Exact dimer ground states of a spin-½ chain with two dimers per cell

Each cell n ∈ ℤ has spins aₙ, bₙ, cₙ and dₙ of length ½ (ħ = 1), in that order. With Tₙ = aₙ + bₙ and Uₙ = cₙ + dₙ,

H = D + λV, D = Σₙ [0.5 Tₙ² + 0.5 Uₙ²], V = Σₙ [bₙ·Tₙ₊₁ + cₙ·Tₙ₊₁ + bₙ·Uₙ + aₙ₊₁·Uₙ].

Singlets on these dimers have energy 0. Bracket the range −λ₋ ≤ λ ≤ λ₊ in which no state is lower.

Bounds are rounded outwards (lower ones down, upper ones up). Percentages come from the printed bounds.

If C is a spin, or a sum of spins, outside a dimer of total spin T, and has length at most ℓ, then −r T²/2 ≤ C·T ≤ ℓ T²/2, with r = 1 for ℓ = ½ and ℓ + 1 otherwise, the triplet being the worst case. H ≥ 0 as long as each dimer's term in D pays for its terms in λV.

For λ > 0, the terms of V, grouped by dimer, obey (bₙ₋₁ + cₙ₋₁)·Tₙ ≥ −2 Tₙ²/2 and (bₙ + aₙ₊₁)·Uₙ ≥ −2 Uₙ²/2, so λ₊ ≥ 1/2. H is also the sum of the translates of

0.5 T₂² + 0.5 U₁² + λ[b₁·T₂ + c₁·T₂ + b₁·U₁ + a₂·U₁],

which on b₁…b₂ first turns negative at |λ| = 0.5858 for total spin ½ and 1.4806 for 3/2 (and no sooner for any other), so λ₊ ≥ 0.585.

Any state with ⟨λV⟩ < 0 wins once |λ| > ⟨D⟩/|⟨V⟩|. Trial states that gained little or nothing are left out. As a product state that repeats every cell, couple b₁ with d₁ to a singlet, so that ⟨b₁·d₁⟩ = −3/4; likewise c₁ with a₂. Per cell this has ⟨D⟩ = 3/2 and ⟨V⟩ = −9/4, so λ₊ ≤ 2/3. Matrix-product states of bond dimension χ give λ₊ ≤ 1.4109/2.2086 ≤ 0.6389 (χ = 4), 1.2260/1.9947 ≤ 0.6147 (χ = 8) and 1.1700/1.9084 ≤ 0.6131 (χ = 16). Sharing each term among its copies in a cluster, equally or optimally, gives these lower bounds on λ₊:

best cluster tried of each length | equal shares | optimized | short of 0.6131 by | time
b₁…b₂ | 0.585 | 0.585 | 4.6% | 0.02 s
b₁…c₂ | 0.585 | 0.585 | 4.6% | 0.03 s
a₁…c₂ | 0.512 | 0.585 | 4.6% | 0.04 s
c₁…b₃ | 0.545 | 0.586 | 4.4% | 0.06 s
b₁…b₃ | 0.585 | 0.6034 | 1.6% | 0.1 s
b₁…c₃ | 0.585 | 0.6034 | 1.6% | 0.2 s
a₁…c₃ | 0.543 | 0.6034 | 1.6% | 0.7 s
c₁…b₄ | 0.570 | 0.6038 | 1.5% | 3 s

So 0.6038 ≤ λ₊ ≤ 0.6131. The lower bound comes from the row c₁…b₄, and the upper from the state with χ = 16, by separate certificates that are not printed.

For λ < 0, the terms of −V, grouped by dimer, obey −(bₙ₋₁ + cₙ₋₁)·Tₙ ≥ −Tₙ²/2 and −(bₙ + aₙ₊₁)·Uₙ ≥ −Uₙ²/2, so λ₋ ≥ 1.

As a product state that repeats every cell, point a₁, b₁, c₁, d₁ up. Per cell this has ⟨D⟩ = 2 and ⟨V⟩ = 2, so λ₋ ≤ 1. So λ₋ = 1 exactly.